Casimir inequalities for the spin-(5/2, ½, ½, 5/2) Heisenberg orthogonal-dimer chain

Each cell n ∈ ℤ has spins aₙ, bₙ, cₙ and dₙ of lengths 5/2, ½, ½ and 5/2 (ħ = 1), and

H = Σₙ [2 (aₙ·bₙ + aₙ·cₙ + bₙ·dₙ + cₙ·dₙ) + bₙ·cₙ + dₙ·aₙ₊₁].

Bound the ground-state energy per cell, e, in exact rationals by adding angular momenta.

Bounds and percentage ranges are rounded outwards (lower ends down, upper ends up), but a fraction's decimal after ≈ is rounded to the nearest. The gap and percentages come from the printed bounds.

Averaged over n, let x = ⟨aₙ·bₙ + aₙ·cₙ + bₙ·dₙ + cₙ·dₙ⟩/4, y = ⟨bₙ·cₙ⟩ and z = ⟨dₙ·aₙ₊₁⟩, so that e = 8x + y + z. A block here is two groups of spins, with one coupling inside each and one between them. The pairs in a group of total length A add up to [A(A + 1) − Σs(s + 1)]/2, and groups of lengths A ≥ B have a scalar product in [−B(A + 1), AB]. A block's lowest level, averaged over its images under the lattice's symmetries, is a linear inequality on the means, and a linear program combines these.

Single bonds give x ≥ −7/4, y ≥ −3/4 and z ≥ −35/4, so e ≥ −14 − 3/4 − 35/4 = −47/2 = −23.5.

Blocks of three spins:
- b₁·(a₁ + d₁) ≥ −½×(5 + 1), so x ≥ −3/2 (the last optimum had −7/4).
- With b₁ + c₁ of length 0 or 1, 2 a₁·(b₁ + c₁) + 7 b₁·c₁ is at least 0 − 21/4 = −21/4 or −7 + 7/4 = −21/4, so 4x + 7y ≥ −21/4 (was −49/4).
- d₁·(c₁ + a₂) ≥ −5/2×(3 + 1), so x + z ≥ −10 (was −21/2).
Then e = (45/7)x + (1/7)(4x + 7y) + (x + z) ≥ −135/14 − 3/4 − 10 = −571/28 ≈ −20.3929. An optimal point is x = −3/2, y = 3/28, z = −17/2.

Blocks of four spins:
- With b₁ + c₁ of length 0 or 1, (a₁ + d₁)·(b₁ + c₁) + 6 b₁·c₁ is at least 0 − 9/2 = −9/2 or −6 + 3/2 = −9/2, so 2x + 3y ≥ −9/4 (was −75/28).
- d₁·(b₁ + c₁ + a₂) ≥ −5/2×(7/2 + 1), so 2x + z ≥ −45/4 (was −23/2).
Then e = (16/3)x + (1/3)(2x + 3y) + (2x + z) ≥ −8 − 3/4 − 45/4 = −20. An optimal point is x = −3/2, y = 1/4, z = −33/4. Such blocks of five or six gain nothing in x, y and z alone.

All two-group blocks of up to six among seven consecutive spins (ordered a₁, b₁, c₁, d₁, a₂, …), with 11 unknowns, stay at −20.

From above, take products of blocks in which two groups at full length are coupled to their least total spin. The projection theorem gives the moments, and a bond between blocks has their product. Periods of 1 and 2 cells were searched.
- Single spins, repeated every two cells: point a₁, d₁, b₂, c₂ up and b₁, c₁, a₂, d₂ down. Then x = −5/4, y = 1/4 and z = −25/4, so e ≤ −16.
- Pairs: nothing lower was found.
- Up to five spins, repeated every two cells: couple a₁ + d₁ (spin 5) with b₁ + c₁ (spin 1) to total spin 4, pointing up, so that, for example, ⟨a₁·b₁⟩ = −3/2, ⟨aᶻ₁⟩ = 12/5 and ⟨bᶻ₁⟩ = −2/5; likewise a₂ + d₂ with b₂ + c₂, pointing down. Then x = −3/2, y = 1/4 and z = −144/25, so e ≤ −1751/100 = −17.51.

Numerically, locally translation-invariant density matrices on 7 spins certify e ≥ −19.390 (5 s for the best cluster tried), and a matrix-product state of bond dimension 32 certifies e ≤ −19.019 (2 s). The gap between the rational bounds −20 and −1751/100 is 2.49, about 13% of |e| ≈ 19.019. By the numerical bounds, the rational lower bound's own error is 24 to 40% of that gap.

The matrix-product state has x = −1.4467, y = 0.2500 and z = −7.6956 (uncertified). Its excess over −20, which includes its own error, is the sum of each inequality's slack times its multiplier:

inequality | slack | multiplier | product
x ≥ −3/2 | 0.0533 | 16/3 | 0.2843
2x + 3y ≥ −9/4 | 0.1066 | 1/3 | 0.0355
2x + z ≥ −45/4 | 0.6610 | 1 | 0.6610

These products, from the rounded means, add up to 0.9808.

With coupling J on the y and z bonds, e = 8x + Jy + Jz. The inequalities above give:

J | optimal x, y, z | e ≥
0 to 3 | −3/2, 1/4, −33/4 | −12 − 8J
3 to 8 | −5/4, 1/12, −35/4 | −10 − (26/3)J